A lower bound on the ²D° energy of Ba⁴⁹⁺, starting from three moments of the distance between electrons

In Ba⁴⁹⁺, N = 7 electrons move around a fixed nucleus of charge Z = 56. In atomic units their nonrelativistic Hamiltonian is H = Σ h_i + Σ 1/r_ij, with h = −½∇² − Z/r and the second sum over the 21 pairs. We bound E, the lowest energy with total spin S = 1/2, orbital angular momentum L = 2 and odd parity, in the continuum and not just in a basis set. H conserves those and the z components of S and L, so we fix them all. States and levels of H always mean those of this sector. Working is shown rounded, but the final bounds have been verified in interval arithmetic from the exact integrals. Bounds on E are rounded outwards, and the windows between them come from the printed numbers. Some other working uses unrounded values, so its last digits may not match, and a number printed as zero may only be small.

Shells and pairs
The levels of h are −Z²/2n², which is −1568 for the K shell (1s) and −392 for the L shell (2s and 2p). Call everything orthogonal to them external, or X. There h ≥ −Z²/18 = −174.2. The lowest occupation of the shells is K²L⁵, with a one-electron energy of −(13/8)Z² = −5096. Its only ²D° term comes from the configuration 1s² 2s² 2p³.

The mean of any function of r₁₂ in a pair state is a combination of the direct and exchange radial integrals F^k and G^k of its k-th Legendre component. For Z = 1 these are:
integral | r₁₂ | 1/r₁₂ | 1/r₁₂²
F⁰(1s,1s) | 35/16 | 5/8 | 2/3
F⁰(1s,2s) | 1007/162 | 17/81 | 0.09007
G⁰(1s,2s) | −896/19683 | 16/729 | 512/10935
F⁰(1s,2p) | 2549/486 | 59/243 | 0.08833
G¹(1s,2p) | −896/2187 | 112/2187 | 256/3645
F⁰(2s,2s) | 2167/256 | 77/512 | 4/105
F⁰(2s,2p) | 2001/256 | 83/512 | 17/420
G¹(2s,2p) | −837/256 | 45/512 | 3/56
F⁰(2p,2p) | 1815/256 | 93/512 | 11/210
F²(2p,2p) | −165/256 | 45/512 | 2/21

They scale as 1/Z, Z and Z². Here are the pair states at Z = 56, with the mean number of pairs that the ²D° term has in each.
pair | number | integrals | ⟨r₁₂⟩ | ⟨1/r₁₂⟩ | ⟨1/r₁₂²⟩
1s² ¹S | 1 | F⁰ | 0.03906 | 35.00 | 2091
1s2s ¹S | 1 | F⁰ + G⁰ | 0.1102 | 12.98 | 429.3
1s2s ³S | 3 | F⁰ − G⁰ | 0.1118 | 10.52 | 135.6
1s2p ¹P° | 3/2 | F⁰ + (1/3)G¹ | 0.09122 | 14.55 | 350.4
1s2p ³P° | 9/2 | F⁰ − (1/3)G¹ | 0.09610 | 12.64 | 203.6
2s² ¹S | 1 | F⁰ | 0.1512 | 8.422 | 119.5
2s2p ¹P° | 3/2 | F⁰ + (1/3)G¹ | 0.1201 | 10.72 | 182.9
2s2p ³P° | 9/2 | F⁰ − (1/3)G¹ | 0.1590 | 7.438 | 70.93
2p² ¹S | 0 | F⁰ + (2/5)F² | 0.1220 | 12.14 | 283.7
2p² ³P | 3/2 | F⁰ − (1/5)F² | 0.1289 | 9.188 | 104.5
2p² ¹D | 3/2 | F⁰ + (1/25)F² | 0.1261 | 10.37 | 176.2
The pairs 2s² ¹S and 2p² ¹S have the same symmetry. The element between them, −G¹(2s,2p)/√3, is 0.03371 for r₁₂ and −2.842 for 1/r₁₂.

The upper bound
Summed over the pairs, the repulsion is 35.00 + 12.98 + 3·10.52 + (3/2)·14.55 + (9/2)·12.64 + 8.422 + (3/2)·10.72 + (9/2)·7.438 + (3/2)·9.188 + (3/2)·10.37 = 245.6, so the hydrogenic state has the energy −4850.4. With Z − q in place of Z in its orbitals, it has −(13/8)(Z² − q²) + 4.385(Z − q). That is least at q = 1.35, and gives E ≤ −4853.3. Hydrogenic orbitals with the separate charges 55.6 for 1s, 54.2 for 2s and 53.1 for 2p, made orthogonal in order of n, give E ≤ −4855.1.

A first lower bound
Bazley's inequality says that 1/r₁₂ ≥ Π(Π r₁₂ Π)⁻¹Π for any projector Π on pair states. For each pair we may choose Π according to where the other electrons are, since that commutes with everything that acts on the pair. Take Π to project on the KK, KL or LL pair states, whichever makes the number of K electrons 2. The resulting Hamiltonian conserves the occupation of the shells. With two K electrons, each pair within the K and L shells keeps a repulsion of 1/⟨r₁₂⟩. The exception is 2s² ¹S with 2p² ¹S, whose 2 × 2 matrix has to be inverted. That gives them 7.050 and 8.735, with −1.948 between them. All other pairs keep nothing.

In K²L⁵ the repulsion kept is 25.60 + 9.075 + 3·8.943 + (3/2)·10.96 + (9/2)·10.41 + 7.050 + (3/2)·8.325 + (9/2)·6.288 + (3/2)·7.758 + (3/2)·7.927 = 196.1, which gives an energy of −4899.9. In K²L⁴X, the K and L electrons must have spin 0 or 1. Of such terms, 1s² 2s² 2p² with 1s² 2p⁴ ³P keeps the least repulsion, 25.60 + 9.075 + 3·8.943 + 10.96 + 3·10.41 + 7.050 + 8.325 + 3·6.288 + 7.758 = 145.7 in 1s² 2s² 2p², likewise 157.1 in 1s² 2p⁴, and −1.1 between them. The lower eigenvalue of that matrix is 145.6. In the same way, each other occupation that occurs in the sector has a floor under its energy.
occupation | one-electron energy ≥ | lowest term | repulsion kept | floor
K²L⁴X | −4878.2 | 1s² 2s² 2p² with 1s² 2p⁴ ³P | 145.6 | −4732.6
K²L³X² | −4660.4 | 1s² 2s² 2p with 1s² 2p³ ²P° | 103.0 | −4557.5
KL⁵X | −3702.2 | – | 0 | −3702.2
KL⁴X² | −3484.4 | – | 0 | −3484.4
L⁶X | −2526.2 | – | 0 | −2526.2
L⁵X² | −2308.4 | – | 0 | −2308.4
Of the remaining occupations that symmetry doesn't rule out, K²L²X³ has the lowest floor, −4374.6.
Every floor is higher, so E ≥ −4899.9.

Spending the spare energy
The other occupations have energy to spare, and we can trade it for more repulsion in the lowest one. Write V = 1/r₁₂, W = Π(Π r₁₂ Π)⁻¹Π and Q = 1 − Π. Bazley's inequality loses Δ = ΠVΠ − W. For any operator Y, expanding (1 − r₁₂Y)†V(1 − r₁₂Y) ≥ 0 gives V ≥ Y + Y† − Y†r₁₂Y. With Y = (1 − τ)W + τVΠ, that is V ≥ ΠVΠ − (1 − τ)²Δ + τ(QVΠ + ΠVQ). The last term takes the pair out of Π, and we remove it by completing a square with any κ > 0:
V ≥ ΠVΠ − (1 − τ)²Δ − τ²σ²/κ − κQ, where σ² = ΠV²Π − (ΠVΠ)².
The best τ is Δκ/(Δκ + σ²), which recovers τΔ. In return, a pair that is outside Π now attracts with strength κ. We use this only where the other electrons' shells are those of K²L⁵ less a pair in Π, with its own κ and τ for KK, KL and LL pairs, and keep Bazley's inequality elsewhere.

For example, 1s2p ³P° has Δ = 12.64 − 1/0.09610 = 2.23 and σ² = 203.6 − 12.64² = 43.8. For small κ a class of pairs recovers about κΔ²/σ². Q can be divided as well. Let a pair with both electrons external pay κ′ in place of κ. If σ′² is the share of σ² that comes from such states, then σ²/κ becomes (σ² − σ′²)/κ + σ′²/κ′. Finding σ′² takes further exact integrals, beyond the three moments. Summed over the pairs:
pairs | Δ | σ² | σ′² | Δ²/σ²
KK | 9.40 | 866 | 601 | 0.10
KL | 24.1 | 740 | 274 | 0.78
LL | 15.9 | 346 | 187 | 0.73

Each other occupation pays for every pair whose removal leaves the same shells as removing a pair from K²L⁵. Its spare energy, the height of its floor above −4899.9, has to cover both that payment and the gain in the bound.
occupation | spare energy | payment
K²L⁴X | 167.2 | 2κ_KL + 4κ_LL
K²L³X² | 342.4 | κ′_LL
KL⁵X | 1198 | κ_KK + 5κ_KL
KL⁴X² | 1415 | κ′_KL
L⁶X | 2374 | 6κ_KK
L⁵X² | 2591 | κ′_KK

The occupation with the least to spare for each payment is K²L⁴X. A unit of its spare energy buys at first 0.78/2 = 0.39 from KL pairs or 0.73/4 = 0.18 from LL pairs, if κ′ = κ. It pays nothing for KK pairs, so only the other occupations limit κ_KK. We optimize the prices in several forms, to two digits, and note which occupation has the least left over.
form | κ_KK | κ_KL | κ_LL | κ′_KK | κ′_KL | κ′_LL | least left over | gain
all equal | 24 | 24 | 24 | 24 | 24 | 24 | K²L⁴X | 20.9
only KK pairs | 390 | 0 | 0 | 390 | 0 | 0 | L⁶X | 7.6
only KK and KL pairs | 390 | 71 | 0 | 390 | 71 | 0 | K²L⁴X | 24.4
only KK and LL pairs | 390 | 0 | 37 | 390 | 0 | 37 | K²L⁴X | 17.7
κ′ = κ in each class | 390 | 43 | 13 | 390 | 43 | 13 | K²L⁴X | 27.6
all free | 390 | 40 | 13 | 2500 | 1300 | 300 | L⁶X | 33.5

The proof
KK pairs: σ²/κ is 265/390 + 601/2500 = 0.919, so take τ = 0.91 ≈ 9.40/(9.40 + 0.919). The loss is 0.09²·9.40 + 0.91²·0.919 = 0.838.
KL pairs: σ²/κ is 466/40 + 274/1300 = 11.9, so take τ = 0.67 ≈ 24.1/(24.1 + 11.9). The loss is 0.33²·24.1 + 0.67²·11.9 = 7.95.
LL pairs: σ²/κ is 159/13 + 187/300 = 12.9, so take τ = 0.55 ≈ 15.9/(15.9 + 12.9). The loss is 0.45²·15.9 + 0.55²·12.9 = 7.12.
So K²L⁵ keeps a repulsion of 245.6 − 15.9 = 229.7, for an energy of −4866.3. After paying, the lowest other floors are −2526.2 − 6·390 = −4866.2 for L⁶X, −4732.6 − 2·40 − 4·13 = −4864.6 for K²L⁴X and −4557.5 − 300 = −4857.5 for K²L³X².

Result
−4866.4 ≤ E ≤ −4855.1. The window of 11.3 is 4.6% of the hydrogenic state's repulsion, where Bazley's inequality alone left 44.8.